Bounds on ground-state correlations in the infinite-U Hubbard model on the face-centred cubic lattice at n = 3/4

Spin-½ electrons move on an infinite three-dimensional lattice, and the operators c are projected so that no site is doubly occupied. The bond vectors, in the lattice basis, are (1,0,0), (0,1,0), (0,0,1), (1,0,−1), (1,−1,0), (0,1,−1). Each site has twelve bonds.

  H = −Σ_bonds t T_ij,

with T_ij = Σ_σ (c†_iσ c_jσ + h.c.) and n_i = n_i↑ + n_i↓. Here t = 1. There are n = 3/4 electrons per site, and e is the ground-state energy per site. What can be proved about ⟨S(000)·S(001)⟩ and ⟨T(000,001)⟩, with S_i the spin at i, and about other local means, in any ground state averaged over the translations and point symmetries of H? Sites are named by position, so 100 is the site at (1,0,0).

Bounds and proved ranges are rounded outwards (lower ends down, upper ends up), and a tiny safety margin can shift even round values. Percentages and ratios come from the printed numbers.

Averaging also over spin rotations changes none of the means bounded here. The state's expectation values (moments) have the given density, and obey four more kinds of constraint. Minimizing and maximizing a mean over all symmetric moments that do so is a semidefinite program, whose dual certifies the range.

Positivity: ⟨O†O⟩ ≥ 0 for every O on one bond, and for all linear combinations of the following. Operators are taken from windows: those of radius 0 and 1, counted in bonds, around the sites 002 003 011 012 101 102 110 111 hold 8 and 44 sites. The largest supplies c_i. That of radius 0 supplies S_i; n_i; c†_i c_j; c_i c_j; ñ_i c_j; S_i c_j; S_i S_j; S_i c_l; ñ_i c_l. Here a pair i, j is a bond; l is two bonds from i; ñ_i = n_i − 2/3. Adjoints and all spin components are included. Positivity is also imposed for all O on the sites 010 011 100 101 110. These involve 450 moments and give e ≥ −1.486.

Energy: a ground state lies below every trial state. Uncorrelated sites, filled at random, have energy 0. A Fermi sea with one fixed spin direction on each site (a net spin of 0.38 per site) gives e ≤ −0.850. Separate rods holding 13/24 of the bonds, in matrix-product states of bond dimension 120, give e ≤ −0.836. So the moments' energy is held below −0.850.

Stationarity: ⟨[H, O]⟩ = 0 for every number-conserving O. A search among O of low degree gave no independent equations with no new moments.

Stability: the state is a ground state of H − μN for some chemical potential μ, so ⟨O†[H − μN, O]⟩ ≥ 0. This is imposed for linear combinations of one-site operators from the window of radius 0. Since μ is unknown, they have to conserve N. For Hermitian O it is the sum rule ⟨[O, [H, O]]⟩ ≥ 0:
  O = n(000) gives 12⟨T(000,001)⟩ ≥ 0.

The table has the proved ranges as constraints are added, and then as some are weakened again.
constraints | ⟨S(000)·S(001)⟩ | ⟨T(000,001)⟩ | seconds
single bonds and energy | −0.510 to 0.170 | 0.141 to 0.501 | <0.1
positivity and energy | −0.150 to 0.161 | 0.141 to 0.248 | 9
+ stationarity | −0.150 to 0.161 | 0.141 to 0.248 | 9
+ stability | −0.150 to 0.161 | 0.141 to 0.248 | 9
no energy ceiling | −0.155 to 0.188 | −0.001 to 0.248 | 8
no energy ceiling and no stability | −0.155 to 0.188 | −0.274 to 0.248 | 8
For ⟨S(000)·S(001)⟩, stationarity leaves the range as it is. With no ceiling it is 1.1 times as wide. For ⟨T(000,001)⟩, stationarity leaves the range as it is. With no ceiling it is 2.3 times as wide, and there stability cuts 52% of the range.

With all constraints, the proved ranges are these, beside uncertified values.
mean | bonds apart | proved range | best trial state
⟨T(000,001)⟩ | 1 | 0.141 to 0.248 | 0.142
⟨T(001,110)⟩ | 2 | −0.402 to 0.336 | −0.176
⟨T(002,010)⟩ | 2 | −0.252 to 0.152 | −0.048
⟨S(000)·S(001)⟩ | 1 | −0.150 to 0.161 | 0.139
⟨S(001)·S(110)⟩ | 2 | −0.518 to 0.176 | 0.139
⟨S(002)·S(010)⟩ | 2 | −0.261 to 0.169 | 0.140
⟨n(000) n(001)⟩ | 1 | 0.504 to 0.670 | 0.557
⟨n(001) n(110)⟩ | 2 | 0.499 to 0.713 | 0.555
⟨n(002) n(010)⟩ | 2 | 0.499 to 0.688 | 0.562

The sign of the spin correlation is left open for ⟨S(000)·S(001)⟩, ⟨S(001)·S(110)⟩ and ⟨S(002)·S(010)⟩. The energy itself is known to 75% of the 0.850 gained over the uncorrelated sites: −1.486 ≤ e ≤ −0.850.